Boundary terms in a cluster bound for the t–J model on the tetragonal lattice of chains at n = 1/4

Spin-½ electrons move on an infinite three-dimensional lattice, and the operators c are projected so that no site is doubly occupied. The bond vectors, in the lattice basis, are of two types:
  α (chains): (1,0,0), with t = 1, J = 0.5
  β (between chains): (0,1,0), (0,0,1), with t = 0.8, J = 0.32
Each site has six bonds.

  H = Σ_bonds [−t T_ij + J(S_i·S_j − (1/4) n_i n_j)],

with T_ij = Σ_σ (c†_iσ c_jσ + h.c.), n_i = n_i↑ + n_i↓ and S_i the spin at i. There are n = 1/4 electrons per site, and e is the ground-state energy per site.

Take the cluster 000 001 002 011 101, with sites numbered 1 to 5 in that order. Sites are named by position, so 100 is the site at (1,0,0). Which equalities between the means of equivalent operators raise its lower bound on e most, starting from equal weights?

Bounds are rounded outwards (lower ones down, upper ones up). Gaps and percentages come from the printed numbers.

Averaging a ground state over the lattice's symmetries keeps its energy and gives equivalent terms equal means. So if a cluster operator h has the same total coefficient, for each type of term, as one cell of H − μ Σ n_i, then e − 0.25μ = ⟨h⟩, which is at least the lowest level λ of h over all sectors of particle number and Sᶻ. Each bound has its own best μ, and a cluster's means refer to a mixture of the lowest states of h with the right density. The cluster has the bonds α 25, β 12 23 24. Equal weights give
  h = −T_25 − (8/15)(T_12 + T_23 + T_24) + 0.5 S_2·S_5 − 0.125 n_2 n_5 + (16/75)(S_1·S_2 + S_2·S_3 + S_2·S_4) − (4/75)(n_1 n_2 + n_2 n_3 + n_2 n_4) − μ[0.2(n_1 + n_2 + n_3 + n_4 + n_5)],
and e ≥ −1.4633 at μ ≈ −2.04. The largest sector has 30 states. Some of the means that should agree are (uncertified)
  n_1 0.138, n_2 0.512, n_4 0.138, n_5 0.323.

Upper bounds come from trial states. Uncorrelated sites, filled at random, have energy −57/3200. A Fermi sea with one fixed spin direction on each site (a net spin of 0.12 per site) gives e ≤ −0.6842. Separate rods holding 2/3 of the bonds, in matrix-product states of bond dimension 50, give e ≤ −0.6547. A gap is the distance from a lower bound to −0.6842, relative to the energy −57/3200 + 0.6842 ≈ 0.6664 gained over the uncorrelated sites.

If operators F and G are equivalent in the lattice, a multiple of F − G may be added to h, and the best one forces ⟨F⟩ = ⟨G⟩. Below, operators are averaged over the permutations generated by (1 3). For the type of operator whose means disagree most, among simple ones on up to three orbitals, imposing just the most violated relation gives
  n_2 − n_1, with mean 0.374: e ≥ −1.2724.
Each step below makes such trials and keeps the best, reoptimizing all coefficients. An arrow is a translation, and ~ another symmetry.
step | F | G | their sites | ⟨F⟩, ⟨G⟩ before | both after | lower bound | its rise as a share of the starting gap
1 | n_2 | n_1 | 001 → 000 | 0.512, 0.138 | 0.300 | −1.2724 | 25%
2 | n_2 | n_4 | 001 → 011 | 0.300, 0.085 | 0.252 | −1.2160 | 7.2%
3 | n_2 | n_5 | 001 → 101 | 0.252, 0.243 | 0.250 | −1.2159 | 0.01%

Every step only shifts weight between terms that h already had. Rounded to three decimals, the final certificate, at μ = −3.409, adds to h
  0.878(n_2 − n_1) + 0.439(n_2 − n_4) + 0.018(n_2 − n_5).
With 0, 1, 2, … electrons the lowest levels are about 0.00, −0.364, −0.364, −0.01, 0.48, 2.66. The proved minimum gives e ≥ −0.3637 − 3.409 × 0.25 ≥ −1.2160. Keeping more decimals of the minimum gives −1.2159.

Optimizing the weights of H's terms imposes 6 relations and gives −1.2159. Whole families, with S_ij = ½ c†_i σ c_j + h.c. (σ being the Pauli matrices), add next to nothing to that. The trials were of T_ij, n_i n_j, S_i·S_j, n_k T_ij, S_k·S_ij, n_k n_i n_j and n_k S_i·S_j, alone and in combination.

The gap 0.5317 of the best bound splits among the terms of H by the difference of their uncertified means:
term | coefficient per site | mean in the bound | in the best trial state | part of the gap
T_ij on α bonds | −1 | 0.4801 | 0.3136 | 0.167
S_i·S_j on α bonds | 0.5 | −0.0073 | 0.0095 | 0.008
n_i n_j on α bonds | −0.125 | 0.0097 | 0.0379 | −0.004
T_ij on β bonds | −1.6 | 0.4482 | 0.2316 | 0.347
S_i·S_j on β bonds | 0.64 | −0.0161 | 0.0123 | 0.018
n_i n_j on β bonds | −0.16 | 0.0215 | 0.0491 | −0.004

Result: −1.2159 ≤ e ≤ −0.6842, a gap of 80%. The lower bound comes from step 3, as worked above.